Quantum bond vibrations in triphenylmethyl, C₁₉H₁₅

In a Su–Schrieffer–Heeger model without Coulomb terms, 19 π electrons in all, each of spin ½, move on 19 carbon atoms, bonded along 1–2–3–4–5–6–7–8–9–10–11–12–13–8, 1–6, 7–14–15–16–17–18–19–14. The one-electron matrix h has −t on each of the 21 bonds, and each t is the coordinate of its own untruncated oscillator, with the potential (t − 1)²/κ and the quantum ω. In units of an unstrained bond's hopping, κ = 0.8 and ω = 0.1. Enclose the ground energy E, counted from the free oscillators' zero-point energy.

Bounds are rounded outwards (lower ones down, upper ones up), and both terms of a bond's energy are rounded so as to lower it. The tables' gaps come from the printed numbers.

At t = 1, det(x + h) = x(x − 1)⁵(x + 1)⁵(x − 2)²(x + 2)²(x⁴ − 8x² + 13). The occupied Hückel levels are −2.394, −2.000, −2.000, −1.506, −1.000, −1.000, −1.000, −1.000, −1.000, 0, the last singly, which give −25.800. A Lewis structure that doubles 2–3, 4–5, 6–7, 8–13, 9–10, 11–12, 14–19, 15–16, 17–18, at t = 1.8, gives E ≤ −9·2.8 = −25.2.

At any geometry the electrons' energy is at least −tr|X|, with X = h − μ, and tr|X| ≤ tr(A + XA⁻¹X)/2 for every matrix A > 0. That is quadratic in the t's, so H lies above a set of softened harmonic oscillators. For μ = 0 and a diagonal A, each atom adds −A/2. A bond gains −ct², with c the mean of 1/A on its two atoms, and its ground energy is −c/(1 − κc) + (ω/2)(√(1 − κc) − 1).
A = 2.3, as in McClelland's bound, gives E ≥ −19·1.15 − 21(0.6667 + 0.0097) = −36.0544. Better, take A = 2.2 on the 15 atoms with two bonds and 2.6 on the four atoms with three bonds:
twelve bonds of type 2–2: c = 5/11, 1 − κc = 7/11, energy −0.7143 − 0.0102
six bonds of type 2–3: c = 60/143, 1 − κc = 95/143, energy −0.6316 − 0.0093
three bonds of type 3–3: c = 5/13, 1 − κc = 9/13, energy −0.5556 − 0.0084
So E ≥ −(15·2.2 + 4·2.6)/2 − 12·0.7245 − 6·0.6409 − 3·0.564 = −35.9314.

From above, relaxing the bonds to t = 1 + κp, with p the bond order, moves the levels to −3.46, −3.02, −3.02, −2.22, −1.56, −1.56, −1.56, −1.47, −1.47, 0, at an elastic cost of 6.436. From the unrounded levels, that determinant gives E ≤ −32.233, and mixing in states with one phonon and one electron–hole pair gives E ≤ −32.308 (30 ms). The tables give upper minus lower bound relative to the upper bound's gain over Hückel, here 6.508. The choice A = |X|, with μ at the Fermi level, makes the inequality exact at one geometry, but here μ lies on the half-filled level, so |X| is singular. The first two rows are worked above, and the last bound is a separate certificate with a full matrix A.
A | E ≥ | gap
a number | −36.0544 | 58%
by number of bonds | −35.9314 | 56%
optimized (10 ms) | −32.741 | 6.7%

The optimized A leaves frequencies of 0.34 to 0.83 times ω. Against the determinant it loses 0.508, 33% of that in the potential's minimum and 67% in zero-point energy, while the phonon admixture gains 0.075. Uncertified:
bonds | relaxed t | mean t in the lower bound
1–2, 4–5, 9–10, 12–13, 15–16, 18–19 | 1.56 | 1.55
1–6, 5–6, 8–9, 8–13, 14–15, 14–19 | 1.46 | 1.46
2–3, 3–4, 10–11, 11–12, 16–17, 17–18 | 1.52 | 1.51
6–7, 7–8, 7–14 | 1.37 | 1.36

one change | range of relaxed t | E ≥, optimized A | E ≤ | gap
ω = 0.03 | as above | −32.489 | −32.256 | 3.6%
ω = 0.3 | as above | −33.364 | −32.436 | 14%
ω = 0.5 | as above | −33.930 | −32.544 | 21%
ω = 1 | as above | −35.235 | −32.759 | 36%
κ = 0.1 | 1.05 to 1.07 | −26.721 | −26.617 | 13%
κ = 0.2 | 1.09 to 1.14 | −27.595 | −27.432 | 10%
κ = 0.3 | 1.14 to 1.21 | −28.461 | −28.247 | 8.7%
κ = 1.2 | 1.55 to 1.84 | −36.144 | −35.548 | 6.1%
κ = 1.5 | 1.68 to 2.05 | −38.698 | −37.976 | 5.9%